Second-order bounds on the quadrupole moment Θ_xx of HSiCl

HSiCl lies in the yz plane, with z pointing from Si to Cl and H on the +y side. It has Si–H = 1.54 Å, Si–Cl = 2.11 Å and ∠HSiCl = 96°. Ĥ is the Coulomb Hamiltonian of 12 electrons (20 more are frozen) in 9 orbitals: 9a′² 10a′² 11a′² 3a″² 12a′² 13a′² of Hartree–Fock (RHF) in cc-pVDZ, and the 3 virtual combinations closest to the STO-3G space. Its rounded integrals define a finite-basis problem, not the continuum one. Energies are in Eh, with totals counted from E(RHF) = −749.011 Eh. The Fock levels are 9a′ −1.091 (91% on Cl), 10a′ −0.673 (53% on Si), 11a′ −0.516 (57% on Cl), 3a″ −0.473 (95% on Cl), 12a′ −0.469 (82% on Cl), 13a′ −0.350 (67% on Si), 4a″ 0.107 (95% on Si), 14a′ 0.282 (76% on Si) and 15a′ 0.423 (59% on Si). Percentages are uncertified weights of orbitals on atoms and, below, of vectors in excitations i → a of the RHF determinant (only the largest are listed).

ψ is the lowest of 1316 ¹A′ states (in Cs), and A is the quadrupole moment Θ_xx, ½Σq(3x² − r²) over all charges q, about the centre of nuclear charge (in ea₀²). Operators are projected on these states. Enclose ⟨A⟩ in ψ with a width quadratic in the error of the trial states φ: configuration interaction truncated by excitation rank. A sharp floor under the second level may be used. Bounds are rounded outwards. Widths are taken from the printed bounds; other table entries, intermediate steps and diagnostics use unrounded values.

As exceptions, shares of the width and ratios quoted in the text come from the printed numbers. The bound s on the sine of φ's angle to ψ is rounded up.

The one-electron matrix of A has the rounded eigenvalues −0.46, 0.02, 0.55, 0.66, 2.38, 3.28, 3.97, 5.57, 7.3, and the nuclei and frozen electrons add −28.14. Filling the unrounded ones from either end with 6 pairs gives A₋ = −15.3 ≤ A ≤ A₊ = 18.2. The second ¹A′ level (83% 3a″ → 4a″), rounded down, is β = 0.266. A verified Cholesky factorization of Ĥ − β plus a rank-one term proves that only ψ lies below it (this step needs the whole matrix, and is not timed below). Let E and a be the means in φ, r = (Ĥ − E)φ, σ = ‖r‖ and f = (A − a)φ. By Temple and Eckart, the sine of φ's angle to ψ is at most s = σ/√(σ² + (β − E)²).

For x ⊥ φ, subtracting [Ĥ, |x⟩⟨φ| − |φ⟩⟨x|] from A leaves ⟨A⟩ unchanged since ψ is an eigenstate (the hypervirial theorem). In φ, the mean becomes a′ = a − 2⟨r, x⟩ and the spread ρ = ‖f − Kx‖, where K is Ĥ − E projected off φ. Splitting ψ along and across φ then puts ⟨A⟩ between a′ ∓ 2sρ + s²(A∓ − a′ ∓ 2σ‖x‖), and solving Kx ≈ f removes the term linear in s.

CISDTQ has E = −0.0400 and σ = 0.006878, so s = 0.006878/√(0.006878² + 0.3060²) ≈ 0.0225. It has a = 2.8472, ‖f‖ = 4.297 and ⟨r, f⟩ = −5.50×10⁻⁵. On f, K has mean 0.66756 and root mean square 0.69152, so the best multiple is x = (0.66756/0.69152²) f = 1.40 f, with ρ = 4.297×√(1 − (0.66756/0.69152)²) ≈ 1.12. With x minimizing ρ among m vectors f, Kf, …:
m | ms | ρ | ‖x‖ | a′ | 2sρ | lower | upper
0 | – | 4.30 | 0 | 2.8472 | 0.193 | 2.64 | 3.05
1 | 4 | 1.12 | 6.00 | 2.8474 | 0.0504 | 2.78 | 2.91
2 | 9 | 0.593 | 6.72 | 2.8470 | 0.0267 | 2.811 | 2.882
4 | 17 | 0.282 | 7.14 | 2.8471 | 0.0127 | 2.825 | 2.868
8 | 26 | 0.0615 | 7.35 | 2.8471 | 0.00276 | 2.835 | 2.858
16 | 36 | 0.00344 | 7.37 | 2.8471 | 0.000155 | 2.837 | 2.856
32 | 52 | 4.50×10⁻⁶ | 7.37 | 2.8471 | 2.02×10⁻⁷ | 2.837 | 2.855

At m = 16 the bounds are 2.8471 − 0.000155 − 0.000505×(18.15 + 0.10) and 2.8471 + 0.000155 + 0.000505×(15.35 + 0.10). The two terms in ρ are then 1.6% of the width, against 94% at m = 0. The last x is 36% 13a′ → 14a′, 17% 10a′ → 14a′ and 13% 10a′ → 15a′, and its largest contributions to a′ − a are 3.7×10⁻⁵ (10a′² 11a′² 3a″ → 4a″ 14a′² 15a′²), −3.4×10⁻⁵ (10a′² 11a′² 13a′² → 4a″² 14a′² 15a′²) and −3.3×10⁻⁵ (10a′² 11a′ 3a″ 13a′ → 4a″ 14a′² 15a′²).

Diagonalization gives 2.8470, from which these errors are counted. Each row uses the first m within 15% of its best width, and the last column divides its width by 0.261, the distance from RHF's 3.108 to the uncertified true 2.847 (A₋ or A₊ marks a bound no better than that):
φ | dimension | σ | s | error of a | of the last a′ | width at m = 0 | m used | lower | upper | relative width
RHF | 1 | 0.208 | 0.617 | 0.26 | 0.095 | 25 | 2 | −7 | 12 | 73
CISD | 106 | 0.0537 | 0.174 | 0.016 | 0.0019 | 4.1 | 8 | 2.2 | 3.4 | 4.6
CISDT | 396 | 0.0413 | 0.135 | 0.016 | 0.0022 | 3.0 | 8 | 2.49 | 3.16 | 2.6
CISDTQ | 891 | 0.00688 | 0.0225 | 0.00015 | 8.1×10⁻⁶ | 0.41 | 16 | 2.837 | 2.856 | 0.073
CISDTQ5 | 1216 | 0.00320 | 0.0105 | 9.2×10⁻⁵ | 6.1×10⁻⁶ | 0.19 | 16 | 2.8450 | 2.8488 | 0.015

From CISD to CISDTQ5, s falls 17-fold, the plain width 22-fold and the corrected one 320-fold. The RHF value, 3.10796, is first excluded by CISDTQ, and CISDTQ5 proves that correlation in this space lowers ⟨A⟩ by 0.2591 to 0.2630 ea₀². ⟨A⟩ is positive, as CISD is the first to prove. Of the uncertified shift, −0.261, changes of occupation (chiefly 10a′ −0.020, 13a′ −0.035, 4a″ +0.040, 14a′ +0.021 and 15a′ +0.024) supply −0.121. The other −0.140 is off-diagonal, A_pq times the density matrix, with its largest terms from 10a′–15a′ (2×1.66×(−0.0132) ≈ −0.044), 10a′–14a′ (2×1.71×(−0.0121) ≈ −0.041) and 3a″–4a″ (2×0.452×(−0.0400) ≈ −0.036).

Changing Si–Cl from 2.11 Å, with new orbitals, CISDTQ5 gives:
Si–Cl | RHF | range | s | m | ρ | a′ | lower | upper
1.80 Å | 3.57 | [−13.9, 17.4] | 0.0067 | 16 | 0.0011 | 3.3420 | 3.3412 | 3.3427
2.50 Å | 2.46 | [−17.1, 19.8] | 0.017 | 16 | 0.0072 | 2.191 | 2.185 | 2.197
2.80 Å | 1.96 | [−18.4, 21.3] | 0.021 | 16 | 0.013 | 1.700 | 1.690 | 1.709
3.40 Å | 1.08 | [−20.7, 24.7] | 0.030 | 16 | 0.025 | 0.893 | 0.872 | 0.915

So ⟨A⟩ falls at each step from 1.80 Å to 3.40 Å.